Rotational levels of ²⁴Mg³²S⁻ up to J = 80

For the ²Σ⁺ state of ²⁴Mg³²S⁻, with electron spin ignored, let ρ = r/(2.23 Å) > 0 be the scaled bond length and z = 1 − 1/ρ. At rotational quantum number J, in cm⁻¹,

H_J = 0.2474(−d²/dρ² + J(J + 1)/ρ²) + V, V = 219700z² − 272000z³ − 512000z⁴ − 876000z⁵ + 11000000z⁶.

The constant B = 0.2474 belongs to the reduced mass 13.704 u. V was fitted to B3LYP/def2-TZVPPD energies from 1.98 to 2.65 Å (rms error 3 cm⁻¹ about its unrounded minimum) and made to keep a single well outside that range; the rounded numbers define H_J.

Bound the lowest eigenvalue E(J) for J ≤ 80, and the rotational constant B₀ = 0.2474⟨1/ρ²⟩ of the J = 0 state. All claims are about this model, not about experiment.

Bounds, including the coefficients of linear ones, the range of B₀'s percentage change and any figure marked "at least", are rounded outwards (lower ones down, upper ones up). Gaps and percentages come from the printed numbers.

By Sturm's theorem V ≥ 149470(z − 0.00042)² − 0.09 for all z < 1. The right side is Kratzer's potential, 149470/ρ² − 298814.4/ρ + 149344.4. Its 1/ρ² term joins the centrifugal one, leaving a Coulomb problem at any J. With g = 149470/0.2474 = 604163.298 and n = ½ + √(g + (J + ½)²),

E(J) ≥ 149470·0.99958²·(1 − g/n²) − 0.09.

At J = 0, n = 777.779582 and E ≥ 191.9; at J = 80, n = 781.936849 and E ≥ 1773.6. The curve 149000z² − 2, also under V and with its own g = 602263.541, gives a lower bound β on the next level when n is raised by 1.

Trial functions ρ^p exp(−bρ) have rational moments. For J = 0 take p = 938.9 and b = 937, so that (1877.8 − k)⟨zᵏ⁺¹⟩ = (3.8 − 2k)⟨zᵏ⟩ + k⟨zᵏ⁻¹⟩ and ⟨z⟩ = 0.00202, ⟨z²⟩ = 0.000534763, ⟨z³⟩ = 2.10×10⁻⁶, ⟨z⁴⟩ = 8.53×10⁻⁷, ⟨z⁵⟩ = 2.57×10⁻⁹ and ⟨z⁶⟩ = 2.27×10⁻⁹. The kinetic energy is 0.2474·937²/1876.8 = 115.734 and ⟨V⟩ = 117.487 − 0.571 − 0.437 − 0.002 + 0.025. The sum ε, rounded up below, is an upper bound, and with the variance σ² Temple's lower bound is ε − σ²/(β − ε).

J | Kratzer's bound | p | b | ε | σ² | β | Temple's bound
0 | 191.9 | 938.9 | 937 | 232.24 | 69.2 | 572.3 | 232.03
20 | 295.4 | 937.4 | 935 | 335.73 | 69.8 | 675.6 | 335.51
40 | 595.4 | 935.7 | 932 | 635.76 | 70.8 | 974.6 | 635.54
60 | 1089.4 | 932.8 | 927 | 1130.70 | 72.4 | 1467.2 | 1130.48
80 | 1773.6 | 928.8 | 920 | 1817.81 | 74.7 | 2149.3 | 1817.58

At J = 80 the gap between the bounds, relative to the rotational energy 1586, is 2.8% with Kratzer's curve (200 ms) and 0.015% with Temple's (70 ms, given β). Mixing in the powers ρ^(p−2) to ρ^(p+2) gives [1817.75197, 1817.75213], or 1.0×10⁻⁵% (4 ms, given β, p and b), and with ρ^(p−4) to ρ^(p+4) the gap is 1.3×10⁻⁷% (6 ms). Those nine functions give 232.185204 ≤ E(0) ≤ 232.185205, 335.669622 ≤ E(20) ≤ 335.669623, 635.705186 ≤ E(40) ≤ 635.705187, 1130.644597 ≤ E(60) ≤ 1130.644598 and 1817.752106 ≤ E(80) ≤ 1817.752108.

H_J is linear in λ = J(J + 1), so E is a minimum of linear functions and concave in λ. It lies above the chord from λ = 0 to 6480, and below the line given by the J = 0 trial function, whose ⟨1/ρ²⟩ is 1874²/(1877.8·1876.8). For all 81 values of J at once,

232.185 + 0.244686λ ≤ E(J) ≤ 232.24 + 0.246532λ.

At J = 40 (λ = 1640) this reads 633.47004 ≤ E ≤ 636.55248. The chord loses 2.2 there, against 40 for Kratzer's curve.

B₀ is the slope at λ = 0, so it lies between the slopes of the chords on either side. The operator is just as well defined for the unphysical λ = ±¼. Thirteen functions give E ≥ 232.123577327 at λ = −¼, E ≤ 232.185204692 at 0 and E ≥ 232.246832019 at ¼, so 0.24650930 ≤ B₀ ≤ 0.24650946. Zero-point motion thus changes the rotational constant of ²⁴Mg³²S⁻ by −0.3601% to −0.3599%. Dunham's first-order estimate, with ω = 2√(0.2474·219700) and a₁ = −272000/219700 − 2, is B + 3B²(1 + a₁)/ω = 0.24651866, too high by at least 9.1×10⁻⁶.

Concavity also makes the rigid rotor E(0) + B₀λ an upper bound. Its certified excess, beside the usual centrifugal estimate (0.2474²/219700)λ², is:

J | excess | estimate
20 | [0.049487, 0.049557] | 0.049144
40 | [0.75526, 0.75554] | 0.74930
60 | [3.76464, 3.76524] | 3.7319
80 | [11.8133, 11.8144] | 11.698

At J = 80 the estimate is too low by at least 0.11.

Gaps and ratios use the printed bounds unless stated. Intermediate decimals and uncertified values are each rounded from full precision.